Effective mass along ∇y from the ground state's density, in a rectangular lattice with plane group p2gg

In the infinite continuum, H = −∇² + (∇²√ρ)/√ρ has ground state √ρ, where

ρ = 1 − 0.8 C₁ + 0.4 C₂ − 0.8 C₃
C₁ = cos x cos y
C₂ = sin 2x sin y
C₃ = sin x sin 2y

The coordinates are the phases of the reciprocal basis vectors, in which ∇² = ∂x² + 1.5∂y². For small k along ∇y the lowest band is φ|k|². Bound φ = m/m*, which is also a mean-field condensate's superfluid fraction at this density.

Bounds are rounded outwards (lower ones down, upper ones up). Percentages come from the printed numbers.

For periodic u, the state √ρ exp(iκ(y + u)) has energy κ²J, where J = ⟨ρ|∇(y + u)|²⟩ is a mean over the cell. The best u is exact to order κ², so φ = min J/1.5. Subdividing the cell proves 0.19 ≤ ρ ≤ 2.26, so φ ≥ 0.19. By Cauchy–Schwarz, any conserved current also gives a lower bound. A uniform one gives φ ≥ 1/⟨1/ρ⟩ ≥ 0.62, and straight streamlines (Leggett) the mean of each line's harmonic mean, φ ≥ 0.62. At fixed y, ρ averages to 1, so no u(y) improves on φ ≤ 1.

Any u has a residual r = ∇·ρ∇(y + u), and correcting it would lower J by exactly ⟨r (−∇·ρ∇)⁻¹ r⟩. Replacing ρ there by its extremes puts the minimum between J − R/0.19 and J − R/2.26, where R = ⟨r (−∇²)⁻¹ r⟩. These 15 waves are needed, with −∇²f = tf:

wave | t | mean square
f₁ = cos x sin y | 2.5 | 1/4
f₂ = sin 2x cos y | 5.5 | 1/4
f₃ = sin x cos 2y | 7 | 1/4
f₄ = sin x | 1 | 1/2
f₅ = sin 2y | 6 | 1/2
f₆ = sin 3x | 9 | 1/2
f₇ = cos 2x sin 2y | 10 | 1/4
f₈ = cos 3x sin y | 10.5 | 1/4
f₉ = cos x sin 3y | 14.5 | 1/4
f₁₀ = sin 3x cos 2y | 15 | 1/4
f₁₁ = sin 2x cos 3y | 17.5 | 1/4
f₁₂ = cos 4x sin 2y | 22 | 1/4
f₁₃ = cos 3x sin 3y | 22.5 | 1/4
f₁₄ = sin 4y | 24 | 1/2
f₁₅ = cos 2x sin 4y | 28 | 1/4

∇y·∇C₁ = −1.5 f₁, ∇y·∇C₂ = 1.5 f₂ and ∇y·∇C₃ = 3 f₃. So u = 0 has r = 1.2 f₁ + 0.6 f₂ − 2.4 f₃ and R = 1.2²×(1/4)/2.5 + 0.6²×(1/4)/5.5 + 2.4²×(1/4)/7 ≈ 0.3661, giving −0.29 ≤ φ ≤ 0.90, which gains nothing from below. Next vary u in f₁, f₂ and f₃.

−∇·(C₁∇f₁) = (3/4) f₅ + (5/4) f₇
−∇·(C₂∇f₁) = −(1/2) f₃ − (1/4) f₄ + (3/4) f₆ − (3/2) f₁₀
−∇·(C₃∇f₁) = (1/8) f₂ − (13/8) f₁₁
−∇·(C₁∇f₂) = (5/4) f₃ + (1/2) f₄ + (3/2) f₆ + (9/4) f₁₀
−∇·(C₂∇f₂) = (3/4) f₅ − (11/4) f₁₂
−∇·(C₃∇f₂) = (1/8) f₁ − (9/8) f₈ + (13/8) f₉ − (21/8) f₁₃
−∇·(C₁∇f₃) = (5/4) f₂ + (11/4) f₁₁
−∇·(C₂∇f₃) = −(1/2) f₁ + (3/2) f₈ + 2 f₉ − 3 f₁₃
−∇·(C₃∇f₃) = 3 f₁₄ − (7/2) f₁₅

With coefficients c₁, c₂ and c₃, J = 1.5 − 0.6 c₁ − 0.3 c₂ + 1.2 c₃ + 0.625 c₁² − 0.05 c₁c₂ − 0.1 c₁c₃ + 1.375 c₂² − 0.5 c₂c₃ + 1.75 c₃². Near its minimum, u = 0.46 f₁ + 0.06 f₂ − 0.32 f₃ has J ≈ 1.161 and
r = −0.008 f₁ − 0.004 f₂ − 0.008 f₃ + 0.07 f₄ + 0.258 f₅ − 0.066 f₆ + 0.46 f₇ + 0.138 f₈ + 0.334 f₉ + 0.384 f₁₀ − 1.302 f₁₁ + 0.066 f₁₂ − 0.51 f₁₃ − 0.768 f₁₄ + 0.896 f₁₅.
Then R ≈ 0.0650 (its largest parts being 37% from f₁₁, 19% from f₁₄ and 11% from f₁₅), so 0.54 ≤ φ ≤ 0.76. The best u has the symmetry of ∇y·∇ρ, and all such waves up to a cutoff give:

symmetrized waves in u | J/1.5 ≤ | φ ≥ | φ ≤ | width/(1 − φ) | time
5 with t ≤ 7 | 0.77 | 0.56 | 0.76 | 71% | 0.9 ms
12 with t ≤ 17.5 | 0.744 | 0.650 | 0.736 | 30% | 5 ms
27 with t ≤ 41.5 | 0.724 | 0.700 | 0.722 | 7.8% | 0.9 ms
60 with t ≤ 94.5 | 0.7181 | 0.7148 | 0.7178 | 1.1% | 1 ms
133 with t ≤ 206.5 | 0.71709 | 0.71689 | 0.71708 | 0.067% | 2 ms
293 with t ≤ 454.5 | 0.7170323 | 0.7170285 | 0.7170320 | 0.0012% | 13 ms

So 1.3946378 ≤ m*/m ≤ 1.3946448. Second order in ρ − 1 gives 1 − 0.3661/1.5, which is provably too high, by about 14% of 1 − φ. Along ∇x, φ lies in [0.853, 0.854], so that direction is lighter.

Changing the modulation gives:

ρ | second order | certified φ
1 − 0.4 C₁ + 0.2 C₂ − 0.4 C₃ | 0.939 | [0.938, 0.939]
1 + 0.4 C₁ − 0.2 C₂ + 0.4 C₃ | 0.939 | [0.931, 0.932]
1 + 0.4 C₂ − 0.8 C₃ | 0.852 | [0.816, 0.817]
1 − 0.8 C₁ + 0.4 C₂ | 0.893 | [0.872, 0.873]